Onsager's lower bound for Au¹⁹⁺

The gold ion Au¹⁹⁺ has 60 electrons and a fixed nucleus, with H = Σᵢ(−½∇ᵢ² − 79/rᵢ) + W (continuum, nonrelativistic, atomic units), where W sums 1/rᵢⱼ over 1770 pairs. Bound its lowest energy E by replacing W with a one-electron potential.

Bounds are rounded outwards (lower ones down, upper ones up). Gaps and percentages come from the printed numbers.

The Hartree–Fock determinant [Kr] 4d¹⁰ 4f¹⁴ ¹S gives E ≤ −17734. Its repulsion, 5794, is a spherical Hartree energy of 6118 less X = 324 for exchange and self-interaction. Dropping W leaves hydrogenic shells with 2, 8, 18 and 32 electrons, so E ≥ −79²(2/2 + 8/8 + 18/18 + 32/32) = −24964.

Smear each electron into a unit cloud ∝ exp(−|x − xᵢ|²/s²). By Newton's theorem two clouds repel by at most 1/rᵢⱼ, and the 60 clouds minus any screening charge σ have positive Coulomb energy, a square that we drop. If σ is a sum of Gaussians with charges q and radii a,

W ≥ Σᵢu(rᵢ) − D,  u(r) = Σq erf(r/√(a² + s²))/r − 1/(√(2π)s),  D = ΣΣqq′/√(π(a² + a′²)).

The electrons are now independent, so E is at least the sum of the 60 lowest levels of −½∇² − 79/r + u, less D. One Gaussian, with q = 49.7, a = 0.19 and s = 0.056, makes u = 49.7 erf(r/√0.039236)/r − 1/(0.056√(2π)) and D = 49.7²/(0.19√(2π)) ≤ 5186.44. Sturm counts bound the levels from below, per electron: 1s² −2845.66, 2s² −519.34, 2p⁶ −515.16, 3s² −135.03, 3p⁶ −128.74, 3d¹⁰ −114.70, 4s² −56.41, 4p⁶ −53.13, 4d¹⁰ −46.27, 4f¹⁴ −35.56, so E ≥ −13402.60 − 5186.44 ≥ −18590.

Mean radii run from 0.019 to 0.46, so let each electron take, at each r, the allowed s that makes u largest. Each row refits the parameters (the first four rows start from the later ones), and its gap is measured from −17734.

Gaussians in σ | total charge | allowed widths | E ≥ | gap | gap/X | seconds
1 | 49.7 | 0.056 | −18590 | 856 | 2.64 | 1
4 | 59.78 | 0.046 | −18316 | 582 | 1.80 | 0.9
4 | 60 | 0.027, 0.084 | −18133 | 399 | 1.23 | 1
4 | 59.88 | 0.022, 0.049, 0.11 | −18087 | 353 | 1.09 | 1
1 | 49.2 | all | −18431 | 697 | 2.15 | 0.5
2 | 58.1 | all | −18076 | 342 | 1.06 | 0.8
3 | 59.4 | all | −18047 | 313 | 0.966 | 2
4 | 59.7 | all | −18044 | 310 | 0.957 | 3

Of the first row's gap, more Gaussians alone remove 32%, free widths alone 19%, and both 64%.

With the single width 0.046, (q, a) = (0.98, 0.046), (5.6, 0.063), (16.1, 0.13), (37.1, 0.38) gives D ≤ 5754.10 and, per electron, the lower bounds 1s² −2793.90, 2s² −490.70, 2p⁶ −480.83, 3s² −130.20, 3p⁶ −122.96, 3d¹⁰ −106.58, 4s² −44.90, 4p⁶ −41.54, 4d¹⁰ −34.74, 4f¹⁴ −25.46, so E ≥ −12561.02 − 5754.10 ≥ −18316.

The last row's (q, a) = (1.8, 0.019), (6.1, 0.054), (16.1, 0.14), (35.7, 0.38) gives D ≤ 6038.30 (the unrounded sum of self-energies near 68.0, 275, 739, 1338 and cross terms near 216, 231, 191, 739, 640, 1602). At a few radii, with one term for each Gaussian and the smeared electron's self-energy last, adding the terms as rounded:

r | best s | u(r) | screened charge 79 − ru
0.01 | 0.013 | 83 + 123 + 129 + 106 − 31 = 410 | 74.9
0.02 | 0.015 | 68 + 118 + 128 + 106 − 27 = 393 | 71.1
0.05 | 0.024 | 35.2 + 93.8 + 122.8 + 105.2 − 16.6 = 340.4 | 62.0
0.1 | 0.039 | 18.0 + 58.9 + 107.8 + 103.1 − 10.2 = 277.6 | 51.2
0.2 | 0.064 | 9.0 + 30.5 + 75.2 + 95.9 − 6.2 = 204.4 | 38.1
0.5 | 0.14 | 3.60 + 12.20 + 32.19 + 65.63 − 2.85 = 110.77 | 23.6
1 | 0.37 | 1.80 + 6.10 + 16.09 + 35.43 − 1.08 = 58.34 | 20.7

Its lowest levels, beside those of the bare nucleus:

subshell | electrons | −79²/2n² | level ≥ | running sum
1s | 2 | −3121 | −2726.52 | −5453.04
2s | 2 | −780 | −473.34 | −6399.72
2p | 6 | −780 | −457.25 | −9143.22
3s | 2 | −347 | −124.83 | −9392.88
3p | 6 | −347 | −116.98 | −10094.76
3d | 10 | −347 | −102.01 | −11114.86
4s | 2 | −195 | −39.91 | −11194.68
4p | 6 | −195 | −36.42 | −11413.20
4d | 10 | −195 | −29.89 | −11712.10
4f | 14 | −195 | −20.97 | −12005.68

So E ≥ −12005.68 − 6038.30 ≥ −18044, and the gap of 310 is 1.7% of the upper bound's size and 5.4% of the repulsion. Deleting each Gaussian in turn, without refitting, costs 66, 358, 1029 and 1526.

Evaluating each step in the determinant splits the gap (uncertified):

source | first row | last row
smearing | 368 | 135
square: clouds about their mean | 222 | 171
square: that mean minus σ | 223 | 1
the rest: orbital relaxation, mesh and rounding | 43 | 3

The hole energy, u minus the potential of σ, stands in for exchange. Per electron:

orbital | ⟨r⟩ | s there | exchange | hole energy | ratio
1s | 0.019 | 0.015 | −27.7 | −42.2 | 1.5
2s | 0.081 | 0.033 | −11.4 | −19.8 | 1.7
2p | 0.068 | 0.030 | −11.3 | −22.1 | 2.0
3s | 0.20 | 0.064 | −5.73 | −10.5 | 1.8
3p | 0.19 | 0.062 | −5.60 | −11.0 | 2.0
3d | 0.17 | 0.057 | −5.44 | −11.5 | 2.1
4s | 0.44 | 0.13 | −2.98 | −5.43 | 1.8
4p | 0.45 | 0.13 | −2.83 | −5.45 | 1.9
4d | 0.45 | 0.13 | −2.57 | −5.33 | 2.1
4f | 0.46 | 0.13 | −2.14 | −5.01 | 2.3

Summed over the determinant's electrons, hole energies overshoot exchange by 29, 82, 103 and 88 in shells n = 1, 2, 3 and 4. The gap is 16 times the 4f orbital's binding energy, 19.7, far too coarse for ionization energies.